The ⁵I terms of i²² with Coulomb repulsion on a sphere: a test of Hund's second rule by pair counting

22 electrons occupy the 26 states of one l = 6 shell, without spin–orbit coupling. With n_λ the number of pairs of orbital angular momentum λ,
H = 100 n₀ + 28 n₁ + 29 n₂ + 6 n₃ + 8 n₄ − 6 n₅ − 2 n₆ − 12 n₇ − 6 n₈ − 14 n₉ − 4 n₁₀ − 11 n₁₁ + 22 n₁₂,
scaled and rounded from Coulomb repulsion on a sphere's surface, less its monopole part. Bound E, the lowest of the five ⁵I terms, and compare it with the term that Hund's rules pick.

Bounds are rounded outwards (lower ones down, upper ones up), the certificate's collected terms down, and the distance to Hund's term up. Gaps and percentages come from the printed numbers.

Hund's term ⁵X occurs once and contains the determinant with m = 6, …, −6 up and m = 6, 5, 4, 3, 2, 1, 0, −1, −2 down. That has n₀ = 9/13, n₁ = 81/13, n₂ = 45/13, n₃ = 189/13, n₄ = 81/13, n₅ = 297/13, n₆ = 9, n₇ ≈ 31.71, n₈ = 153/13, n₉ ≈ 41.17, n₁₀ = 189/13, n₁₁ ≈ 51.51 and n₁₂ = 225/13, so, from the unrounded numbers, E(⁵X) ≈ −945.37.

Minimizing ⟨H⟩ over mean n_λ ≥ 0, under conditions that every state obeys, bounds E from below. Of the 231 pairs, spin 2 makes Y = n₁ + n₃ + n₅ + n₇ + n₉ + n₁₁ = S(S + 1)/2 + 3·22·20/8 = 168 triplets. L = 6 fixes X = 2 n₁ + 6 n₂ + 12 n₃ + 20 n₄ + 30 n₅ + 42 n₆ + 56 n₇ + 72 n₈ + 90 n₉ + 110 n₁₀ + 132 n₁₁ + 156 n₁₂ at 42 + 22·20·42 = 18522. So E ≥ −2663.3, at n₇ = 567/17, n₈ = 63 and n₉ ≈ 134.65. The squares of the charge and spin multipoles of rank k ≤ 12 can't be negative: G_k = 22 + 2 Σ R_k n_λ ≥ 0 and G′_k = 66 + 2 (Σ_(λ odd) − 3 Σ_(λ even)) R_k n_λ ≥ 0, with the 6j symbol R_k = 13(−1)^λ{6 6 λ; 6 6 k}. The four holes form pairs too. In a channel of w = 2λ + 1 (singlet) or 3(2λ + 1) (triplet) states, reordering the operators counts h_λ = n_λ + w(1 − 2·22/26) ≥ 0 of them, so n₀ ≥ 9/13, n₁ ≥ 81/13, n₂ ≥ 45/13, n₃ ≥ 189/13, n₄ ≥ 81/13, n₅ ≥ 297/13, n₆ ≥ 9, n₇ ≥ 405/13, n₈ ≥ 153/13, n₉ ≥ 513/13, n₁₀ ≥ 189/13, n₁₁ ≥ 621/13 and n₁₂ ≥ 225/13. With v particles unpaired (the seniority), the quasi-spin Casimir gives n₀ = (22 − v)(6 − v)/52. Only v = 4 occurs here, so n₀ = 9/13.

Each step imposes the violated condition that raises the bound most. Only the closest runners-up are named, and bounds come from the unrounded minima.
1. G₂ = 22 + (770 n₀ + 715 n₁ + 609 n₂ + 460 n₃ + 280 n₄ + 85 n₅ − 105 n₆ − 266 n₇ − 370 n₈ − 385 n₉ − 275 n₁₀ + 484 n₁₂)/385 is −196 there. Imposing G₂ ≥ 0 gives E ≥ −1767.2, at n₅ ≈ 45.69, n₆ = 63, n₇ ≈ 21.57 and n₁₁ ≈ 100.74. In its place, n₁₂ ≥ 225/13 would give −2093.2, n₁₁ ≥ 621/13 would give −2402.0 and G′₉ (which was −113) would give −2403.2.
2. G₄ = 22 + (47124 n₀ + 35904 n₁ + 17136 n₂ − 2907 n₃ − 17297 n₄ − 20880 n₅ − 12600 n₆ + 3066 n₇ + 16542 n₈ + 16632 n₉ − 1584 n₁₀ − 22869 n₁₁ + 9801 n₁₂)/23562 is −147 there. Imposing G₄ ≥ 0 gives E ≥ −1346.1, at n₃ ≈ 56.32, n₅ ≈ 2.01, n₈ = 63, n₉ ≈ 29.19 and n₁₁ ≈ 80.47. In its place, n₁₂ ≥ 225/13 would give −1424.9, G′₁₁ (which was −49) would give −1565.4 and n₁ ≥ 81/13 would give −1618.1.
3. G₆ = 22 + (14212 n₀ + 7106 n₁ − 1938 n₂ − 6460 n₃ − 3800 n₄ + 2451 n₅ + 5253 n₆ + 1086 n₇ − 4710 n₈ − 2365 n₉ + 5797 n₁₀ − 2904 n₁₁ + 484 n₁₂)/7106 is −113 there. Imposing G₆ ≥ 0 gives E ≥ −1111.3, at n₁ ≈ 9.99, n₃ ≈ 42.34, n₆ ≈ 26.19, n₉ ≈ 57.71, n₁₀ ≈ 36.81 and n₁₁ ≈ 57.96. In its place, n₁₂ ≥ 225/13 would give −1167.7.
4. Imposing n₀ ≥ 9/13 gives E ≥ −1071.6, at n₀ = 9/13, n₁ ≈ 9.31, n₃ ≈ 42.04, n₆ ≈ 26.63, n₉ ≈ 58.15, n₁₀ ≈ 35.67 and n₁₁ ≈ 58.50. In its place, G₁₂ (which was −27) would give −1077.9.
5. G₁₂ ≈ 22 + 2 n₀ − 1.7143 n₁ + 1.2571 n₂ − 0.7857 n₃ + 0.416 n₄ − 0.1849 n₅ + 0.0681 n₆ − 0.0204 n₇ + 0.0049 n₈ − 0.0009 n₉ + 0.0001 n₁₀ − 1×10⁻⁵ n₁₁ + 4×10⁻⁷ n₁₂ is −23.8 there. Imposing G₁₂ ≥ 0 gives E ≥ −1043.3, at n₀ = 9/13, n₁ ≈ 10.07, n₂ ≈ 5.58, n₃ ≈ 21.03, n₆ ≈ 50.61, n₉ ≈ 69.92, n₁₁ ≈ 66.99 and n₁₂ ≈ 6.12. In its place, G′₆ (which was −157) would give −1044.2.
6. G₈ = 22 + (49742 n₀ + 7106 n₁ − 23902 n₂ − 9367 n₃ + 17461 n₄ + 8835 n₅ − 16485 n₆ − 3801 n₇ + 18657 n₈ − 15191 n₉ + 6193 n₁₀ − 1331 n₁₁ + 121 n₁₂)/24871 is −66.8 there. Imposing G₈ ≥ 0 gives E ≥ −998.8, at n₀ = 9/13, n₃ ≈ 18.44, n₅ ≈ 52.75, n₆ ≈ 12.39, n₈ ≈ 14.44, n₉ ≈ 63.50, n₁₀ ≈ 10.61, n₁₁ ≈ 33.31 and n₁₂ ≈ 24.87. In its place, G′₆ (which was −107) would give −1008.0.
7. Imposing n₁₁ ≥ 621/13 gives E ≥ −996.7, at n₀ = 9/13, n₁ ≈ 3.77, n₃ ≈ 16.10, n₅ ≈ 26.08, n₆ ≈ 19.20, n₇ ≈ 40.38, n₈ ≈ 19.17, n₉ ≈ 33.90, n₁₁ = 621/13 and n₁₂ ≈ 23.94. In its place, n₁ ≥ 81/13 would give −997.0.
8. Imposing n₂ ≥ 45/13 gives E ≥ −996.3, at n₀ = 9/13, n₁ ≈ 5.74, n₂ = 45/13, n₃ ≈ 14.03, n₅ ≈ 42.77, n₆ ≈ 14.72, n₈ ≈ 17.75, n₉ ≈ 57.68, n₁₀ ≈ 10.21, n₁₁ = 621/13 and n₁₂ ≈ 16.16. In its place, n₁₀ ≥ 189/13 would give −996.4.
9. G₁₁ = 22 − (208012 n₀ − 118864 n₁ + 81719 n₃ − 100947 n₄ + 76912 n₅ − 42504 n₆ + 17710 n₇ − 5566 n₈ + 1288 n₉ − 208 n₁₀ + 21 n₁₁ − n₁₂)/104006 is −9.2 there. Imposing G₁₁ ≥ 0 gives E ≥ −995.8, at n₀ = 9/13, n₁ ≈ 6.63, n₂ = 45/13, n₃ ≈ 17.90, n₄ ≈ 8.24, n₅ ≈ 33.74, n₆ ≈ 7.56, n₈ ≈ 8.57, n₉ ≈ 61.96, n₁₀ ≈ 23.88, n₁₁ = 621/13 and n₁₂ ≈ 10.59. In its place, n₄ ≥ 81/13 would give −996.0.
10. Imposing n₁₂ ≥ 225/13 gives E ≥ −992.9, at n₀ = 9/13, n₁ ≈ 4.29, n₂ = 45/13, n₃ ≈ 24.03, n₆ ≈ 12.91, n₇ ≈ 74.69, n₈ ≈ 16.50, n₉ ≈ 7.65, n₁₀ ≈ 12.12, n₁₁ ≈ 57.34 and n₁₂ = 225/13. In its place, n₇ ≥ 405/13 would give −995.4.
11. Imposing n₄ ≥ 81/13 gives E ≥ −984.5, at n₀ = 9/13, n₁ ≈ 2.44, n₂ = 45/13, n₃ ≈ 25.36, n₄ = 81/13, n₆ ≈ 6.69, n₇ ≈ 73.98, n₈ ≈ 9.00, n₉ ≈ 14.38, n₁₀ ≈ 19.62, n₁₁ ≈ 51.84 and n₁₂ = 225/13. In its place, G′₄ (which was −16) would give −988.1.
12. Imposing n₁ ≥ 81/13 gives E ≥ −983.1, at n₀ = 9/13, n₁ = 81/13, n₂ = 45/13, n₃ ≈ 8.62, n₄ = 81/13, n₅ ≈ 40.42, n₆ ≈ 14.52, n₇ ≈ 4.46, n₈ ≈ 14.43, n₉ ≈ 60.50, n₁₀ ≈ 6.36, n₁₁ = 621/13 and n₁₂ = 225/13. In its place, n₈ ≥ 153/13 would give −984.0.
13. Imposing n₁₀ ≥ 189/13 gives E ≥ −965.8, at n₀ = 9/13, n₁ = 81/13, n₂ = 45/13, n₃ ≈ 13.93, n₄ = 81/13, n₅ ≈ 18.08, n₇ ≈ 61.16, n₈ = 270/13, n₉ ≈ 14.75, n₁₀ = 189/13, n₁₁ ≈ 53.84 and n₁₂ = 225/13. In its place, G′₁₀ (which was −6.8) would give −978.3.
14. G₁₀ = 22 + (624036 n₀ − 193154 n₁ − 222870 n₂ + 267444 n₃ − 20976 n₄ − 208449 n₅ + 254541 n₆ − 172270 n₇ + 77694 n₈ − 24081 n₉ + 4981 n₁₀ − 624 n₁₁ + 36 n₁₂)/312018 is −13.1 there. Imposing G₁₀ ≥ 0 gives E ≥ −959.1, at n₀ = 9/13, n₁ = 81/13, n₂ = 45/13, n₃ ≈ 12.19, n₄ = 81/13, n₅ ≈ 27.32, n₆ ≈ 11.42, n₇ ≈ 31.30, n₈ ≈ 9.35, n₉ ≈ 43.20, n₁₀ = 189/13, n₁₁ = 621/13 and n₁₂ = 225/13. In its place, n₆ ≥ 9 would give −960.7.
15. Imposing n₈ ≥ 153/13 gives E ≥ −950.3, at n₀ = 9/13, n₁ = 81/13, n₂ = 45/13, n₃ ≈ 13.55, n₄ = 81/13, n₅ = 671/26, n₆ = 9, n₇ ≈ 32.97, n₈ = 153/13, n₉ ≈ 41.68, n₁₀ = 189/13, n₁₁ = 621/13 and n₁₂ = 225/13. In its place, n₃ ≥ 189/13 would give −958.6.
16. Imposing n₃ ≥ 189/13 gives E ≥ −950.0, at n₀ = 9/13, n₁ = 81/13, n₂ = 45/13, n₃ = 189/13, n₄ = 81/13, n₅ = 703/34, n₆ = 9, n₇ ≈ 41.53, n₈ = 153/13, n₉ ≈ 35.81, n₁₀ = 189/13, n₁₁ ≈ 49.21 and n₁₂ = 225/13.
17. G₅ = 22 − (5236 n₀ + 3366 n₁ + 578 n₂ − 1700 n₃ − 2320 n₄ − 1107 n₅ + 903 n₆ + 1974 n₇ + 930 n₈ − 1375 n₉ − 1749 n₁₀ + 1936 n₁₁ − 484 n₁₂)/2618 is −7.72 there. Imposing G₅ ≥ 0 gives E ≥ −946.1, at n₀ = 9/13, n₁ = 81/13, n₂ = 45/13, n₃ = 189/13, n₄ = 81/13, n₅ ≈ 22.854, n₆ = 9, n₇ ≈ 36.370, n₈ = 153/13, n₉ ≈ 39.859, n₁₀ = 189/13, n₁₁ ≈ 48.147 and n₁₂ = 225/13. In its place, G₉ (which was −4.2) would give −946.3.
18. G₉ = 22 − (9044 n₀ − 646 n₁ − 4522 n₂ + 1292 n₃ + 3192 n₄ − 2375 n₅ − 1505 n₆ + 3514 n₇ − 2762 n₈ + 1253 n₉ − 349 n₁₀ + 56 n₁₁ − 4 n₁₂)/4522 is −0.164 there. Imposing G₉ ≥ 0 gives E ≥ −946.0, at n₀ = 9/13, n₁ = 81/13, n₂ = 45/13, n₃ = 189/13, n₄ = 81/13, n₅ ≈ 22.97, n₆ ≈ 8.79, n₇ ≈ 36.35, n₈ ≈ 11.98, n₉ ≈ 39.75, n₁₀ = 189/13, n₁₁ ≈ 48.15 and n₁₂ = 225/13.
19. Imposing n₆ ≥ 9 gives E ≥ −946.0, at n₀ = 9/13, n₁ = 81/13, n₂ = 45/13, n₃ = 189/13, n₄ = 81/13, n₅ ≈ 22.94, n₆ = 9, n₇ ≈ 36.16, n₈ = 153/13, n₉ ≈ 40.02, n₁₀ = 189/13, n₁₁ ≈ 48.10 and n₁₂ = 225/13.
Now all 37 hold. For a certificate, subtract the conditions with rounded multipliers, collect terms, and give all 231 pairs the lowest coefficient:
H ≥ H − 4.2061 G₂ − 93.565 h₀ − 21.63 h₂ − 22.185 h₁₂ − 6.3624 h₄ − 26.512 h₁ − 2.8014 h₁₀ − 8.0611 h₃ − 0.96761 G₉ − 0.32938 h₆ + 6.3503 (Y − 168) + 0.034816 (X − 18522)
≥ −936.1928 − 0.0420 n₀ − 0.0417 n₁ − 0.0420 n₂ − 0.0421 n₃ − 0.0421 n₄ − 0.0421 n₅ − 0.0421 n₆ − 0.0421 n₇ − 0.0421 n₈ − 0.0421 n₉ − 0.0420 n₁₀ − 0.0421 n₁₁ − 0.0423 n₁₂
≥ −936.1928 − 231·0.0423 ≥ −946.0.

The best ⁵I vector in 30 determinants, with n_λ ≈ 0.69, 6.23, 3.46, 14.70, 6.23, 24.34, 9.00, 33.57, 11.77, 40.86, 14.54, 48.30, 17.31, gives E ≤ −936.0. Its excess of 10.0 over −946.0 comes from the certificate's terms (multiplier times value in the unrounded state), led by 4.2061·1.46 for G₂ (61%), 0.96761·2.46 for G₉ (24%) and 8.0611·0.161 for h₃ (13%). The linear program (20 ms) leaves a gap of 106% of 9.4, that vector's distance to ⁵X. For O cubic in the fermion operators, O†O + OO† ≥ 0 has no three-body part. These T1 and T2 conditions (0.3 s) raise the bound to −942.0 (gap 64%).
So 3.3 ≤ E − E(⁵X) ≤ 9.4, with the lower bound from the run with T1 and T2, whose own certificate isn't printed. The ⁵I terms obey Hund's second rule, though the linear program alone can't show it.

Lower and upper bounds on the lowest term of each of these types, measured from ⁵X:
term | how many | linear program | + T1, T2 | at most
⁵D | 3 | 0.7 | 4.8 | 26.1
⁵F | 2 | 0.4 | 4.5 | 10.0
⁵G | 4 | 0.1 | 4.2 | 11.2
⁵H | 2 | −0.2 | 3.7 | 22.5
⁵I | 5 | −0.7 | 3.3 | 9.4
⁵K | 3 | −1.1 | 2.7 | 16.8
⁵L | 4 | −1.5 | 2.1 | 15.3
⁵M | 3 | −1.9 | 1.4 | 7.8
⁵N | 4 | −2.4 | 0.6 | 12.1